Moment hierarchy for the mixed-field Ising model on a modulated face-centred cubic lattice, J = (−1, 0.5, 0.4), g = 1.5, h = 0.8

Spins 1/2 with Pauli matrices X, Y, Z sit on an infinite face-centred cubic lattice with a periodic pattern of couplings. Its 3D cell has two sites (A, B), and A(1,0,0) is A shifted by (1,0,0) cells. Each cell's twelve bonds form three symmetry classes:
class 1, J₁ = −1: A–A(1,0,0), A–A(0,1,0) (making sheets)
class 2, J₂ = 0.5: A–B, A–B(1,0,0), A–B(0,−1,0), A–B(0,0,−1), A–B(1,−1,0), A–B(1,0,−1), A–B(0,−1,−1), A–B(1,−1,−1) (making a connected net)
class 3, J₃ = 0.4: B–B(1,0,0), B–B(0,1,0) (making sheets)
H = Σ J ZᵢZⱼ − h Σ Xᵢ − g Σ Zᵢ counts each bond once, with g = 1.5 and h = 0.8. Bound the ground-state energy per site, e.

Bounds and proved ranges are rounded outwards (lower ends down, upper ends up), and a tiny safety margin can shift even round values. Gaps and percentages come from the printed numbers.

Let z₁, z₂, z₃ be the means of ⟨ZZ⟩ over each class, x(A), x(B) those of ⟨X⟩ over each letter's sites and m(A), m(B) those of ⟨Z⟩ over each letter's sites. Then e = −z₁ + 2z₂ + 0.4 z₃ − 0.4 x(A) − 0.4 x(B) − 0.75 m(A) − 0.75 m(B). A site's X term anticommutes with its half of its bonds plus its Z term, of norm 5.5 at an A site and 4.3 at a B site. Their squares add, so e ≥ −(1/2)√(0.8² + 5.5²) − (1/2)√(0.8² + 4.3²) ≥ −4.9659.

Any state bounds e from above. These repeat a unit along the given cell vectors, perhaps with commuting or disjoint gates on top, so that interval arithmetic can evaluate them on the infinite lattice.
optimized unit | repeated by | e ≤
two unentangled spins | (1,0,0) (0,1,0) (0,0,1) | −2.7532
two spins with 12 commuting gates exp(−iθSᶻSᶻ), one a bond, in local axes | (1,0,0) (0,1,0) (0,0,1) | −2.7558
one 16-site cluster | (2,0,−1) (1,1,1) (0,2,−1) | −2.7543
one 16-site cluster joined by four 4-site gates | (2,0,−1) (1,1,1) (0,2,−1) | −2.7553

The matrix ⟨P†Q⟩ over any list of operators is positive semidefinite in every state. A ground state averaged over symmetries keeps its energy, so entries can be equated under translations and 16 point operations, and many vanish or coincide by spin symmetries and time reversal. Optimizing over the remaining entries, or moments, is a semidefinite program, whose dual certificate is verified in interval arithmetic. Lists are centred on A and B, with 1 included, and reach is the sum of an operator's sites' distances from the centre, in bonds. For example, with A, A(1,0,0), B, A(−1,0,0) as sites 0 to 3, the matrix's real part includes
P \ Q | Z₀ | Z₁ | Z₂ | Z₃ | iY₀
Z₀ | 1 | z₁ | z₂ | z₁ | x(A)
Z₁ | z₁ | 1 | ⟨Z₁Z₂⟩ | ⟨Z₁Z₃⟩ | 0
Z₂ | z₂ | ⟨Z₁Z₂⟩ | 1 | z₂ | 0
Z₃ | z₁ | ⟨Z₁Z₃⟩ | z₂ | 1 | 0
iY₀ | x(A) | 0 | 0 | 0 | 1

rung | operators added (how many at each centre) | moments | e ≥ | relative gap to −2.7558 | seconds
1 | X, Y, Z to reach 1 (39+39); H's own bond strings to reach 1 (12+12) | 98 | −2.7583 | 0.091% | <0.1
2 | H's own bond strings to reach 3 (120+120) | 480 | −2.7579 | 0.076% | 0.7
3 | other Pauli strings on bonds to reach 1 (96+96) | 1130 | −2.7561 | 0.011% | 3
4 | X, Y, Z to reach 2 (165+165); H's own bond strings to reach 4 (216+216) | 2876 | −2.7560 | 0.0073% | 28

Starting from rung 3's −2.7561, each group of operators is either dropped or extended by one shell, and the extensions' gains were used to choose rung 4:
operators | e ≥ if dropped | next reach (how many) | moments | e ≥ if extended
X, Y, Z | −2.7563 | 2 (165+165) | 2115 | −2.7561
H's own bond strings | −2.7563 | 4 (216+216) | 1847 | −2.7561
other Pauli strings on bonds | −2.7579 | 2 (288+288) | 2987 | −2.7561

Rung 4 raises the −4.9659 found by hand to −2.7560, with a separate certificate that isn't printed. So −2.7560 ≤ e ≤ −2.7558. Minimizing and maximizing a mean under rung 3 and e ≤ −2.7558 bounds it too.
symmetry-averaged mean | rung 4, uncertified | best trial state | proved range
z₁ | 0.992 | 0.992 | 0.989 to 0.994
z₂ | −0.809 | −0.810 | −0.822 to −0.795
z₃ | 0.646 | 0.649 | not run
x(A) | 0.092 | 0.092 | not run
x(B) | 0.577 | 0.577 | not run
m(A) | 0.996 | 0.996 | not run
m(B) | −0.812 | −0.813 | −0.825 to −0.797
ZZ on A–A(0,0,1) (2 steps) | 0.992 | not run | 0.989 to 0.994
ZZ on A–A(1,1,0) (2 steps) | 0.992 | not run | 0.989 to 0.994
ZZ on A–B(0,0,1) (3 steps) | −0.809 | not run | not run
ZZ on A–B(−1,1,0) (3 steps) | −0.809 | not run | not run

At other values of g, rung 3 and a state with commuting gates, its repeating unit and angles chosen afresh for each row, give these bounds, beside some of the rung's uncertified means:
g | e ≥ | e ≤ | relative gap | m(A) | m(B) | ZZ on A–A(0,0,1)
0 | −2.6848 | −2.6845 | 0.011% | 0.00 | 0.00 | 0.99
0.5 | −2.6985 | −2.6984 | 0.0037% | 0.99 | −0.93 | 0.99
1 | −2.7203 | −2.7201 | 0.0074% | 1.00 | −0.89 | 0.99
2 | −2.8166 | −2.8154 | 0.043% | 1.00 | −0.68 | 0.99
2.5 | −2.9177 | −2.9109 | 0.23% | 1.00 | −0.48 | 0.99
3.5 | −3.2915 | −3.2814 | 0.31% | 0.99 | −0.08 | 0.99